The transverse-field Ising model on a 16-site fragment of the honeycomb lattice, at Γ = 4

With Pauli matrices on 16 sites, H = C − Γ Σ Xᵢ and C = Σ J ZᵢZⱼ over 17 bonds:
J = 1 on 1–2, 1–3, 2–4, 3–5, 4–6, 5–6, 5–7, 7–8, 8–9, 8–10, 10–11, 11–12, 11–13, 12–14, 13–15, 14–16, 15–16
Bound the lowest energy E₀.

Bounds are rounded outwards (lower ones down, upper ones up), and the values g(b) are rounded down before they are summed. Errors come from the printed bounds.

C is least, −17, in 2 configurations, such as {1,4,5,8,11,14,15} down. So −17 − 16×4 = −81 ≤ E₀ ≤ −64, the energy with every X = 1. Give each site half of its bonds' energy, of size at most ½Σ|J|. Xᵢ anticommutes with that, so E₀ ≥ −√(4² + 0.5²) − 12×√(4² + 1²) − 3×√(4² + 1.5²) ≥ −66.325.

No off-diagonal element is positive, so E₀ ≥ min Hψ/ψ over configurations, for any ψ > 0 (Barta). Take ψ = r^(C/2) with r = 0.884. If flipping site i raises C by 2bᵢ, then Hψ/ψ = Σ g(bᵢ) with g(b) = −b/2 − 4×0.884ᵇ, which is at least −4.264 at b = 3, −4.126 at 2, −4.036 at 1, −4 at 0, −4.025 at −1, −4.119 at −2, −4.291 at −3. The worst configuration at each value of C:
C | configurations | down spins of the worst | Hψ/ψ
−17 | 2 | {1,4,5,8,11,14,15} | 3g(3) + 12g(2) + g(1) ≥ −66.34
−15 | 10 | {1,4,5,8,9,11,14,15} | 2g(3) + 12g(2) + g(1) + g(−1) ≥ −66.101
−13 | 80 | {2,3,6,7,9,10,12,13} | 3g(3) + 9g(2) + g(1) + 2g(0) + g(−2) ≥ −66.081
−11 | 320 | {1,4,5,11,14,15} | 2g(3) + 10g(2) + 2g(0) + g(−1) + g(−3) ≥ −66.104
−9 | 1120 | {1,4,5,8,11} | 3g(3) + 7g(2) + g(1) + 2g(0) + 3g(−2) ≥ −66.067
−7 | 3152 | {1,4,5,8,14} | 2g(3) + 7g(2) + g(1) + 3g(0) + 2g(−2) + g(−3) ≥ −65.975
−5 | 6304 | {2,3,6,7,9,10} | 2g(3) + 7g(2) + g(1) + g(−1) + 5g(−2) ≥ −66.066
−3 | 9680 | {1,4,5,8} | 2g(3) + 6g(2) + g(1) + g(0) + 5g(−2) + g(−3) ≥ −66.206
−1 | 12,100 | {2,3,6,7,9} | g(3) + 6g(2) + 2g(1) + 6g(−2) + g(−3) ≥ −66.097
1 | 12,100 | {2,3,6,7} | g(3) + 6g(2) + 2g(−1) + 6g(−2) + g(−3) ≥ −66.075
3 | 9680 | {1,4,5} | g(3) + 5g(2) + g(0) + g(−1) + 6g(−2) + 2g(−3) ≥ −66.215
5 | 6304 | {2,3,6} | 5g(2) + g(1) + g(−1) + 7g(−2) + 2g(−3) ≥ −66.106
7 | 3152 | {1,5} | g(3) + 2g(2) + 3g(0) + g(−1) + 7g(−2) + 2g(−3) ≥ −65.956
9 | 1120 | {1,4} | 3g(2) + 2g(0) + g(−1) + 7g(−2) + 3g(−3) ≥ −66.109
11 | 320 | {8} | g(3) + g(1) + 2g(0) + 10g(−2) + 2g(−3) ≥ −66.072
13 | 80 | {1} | g(2) + 2g(0) + g(−1) + 9g(−2) + 3g(−3) ≥ −66.095
15 | 10 | {9} | g(1) + g(−1) + 12g(−2) + 2g(−3) ≥ −66.071
17 | 2 | {} | g(−1) + 12g(−2) + 3g(−3) ≥ −66.326
So Barta's bound is E₀ ≥ −66.34.

The eigenvector certifies −65.06922 ≤ E₀ ≤ −65.06921. It has mean X ≈ 0.98, and weight ≈ 0.00027 on the 2 minima of C. Optimized Barta and Rayleigh bounds, with sizes counted after symmetry, and errors from that upper end relative to the 1.06921 that it gains below −64:
  log ψ ∝ C (1 parameter): −66.330 (118%) and −65.0636 (0.52%)
  a weight per bond (6 parameters): −66.309 (116%) and −65.0636 (0.52%)
  + ZᵢZⱼ at distance 2 (14 parameters, 0.4 s): −65.219 (14%) and −65.06907 (0.013%)
  + all ZᵢZⱼ (39 parameters, 2 s): −65.098 (2.7%) and −65.06920 (<0.01%)
  + any function of each bᵢ (41 parameters, 2 s): −65.0792 (0.93%) and −65.06921 (<0.01%)
Minimizing ⟨H⟩ subject only to ⟨O†O⟩ ≥ 0 needs no enumeration. It gives −65.080 (1.0%; 124 moments) with O spanned by 1 and single Paulis, −65.080 (1.0%; 213 moments) with bond ZZ too and −65.06927 (<0.01%; 1068 moments, 1 s) with all bond strings.

The two simple lower bounds at other fields, each retuned:
Γ | anticommutation ≥ | r | Barta ≥ | E₀ ≤
0.25 | −17.50 | 0.384 | −17.59 | −17.25
1 | −23.50 | 0.652 | −23.59 | −21.15
3 | −51.06 | 0.8497 | −51.07 | −49.43
10 | −160.95 | 0.9513 | −160.97 | −160.42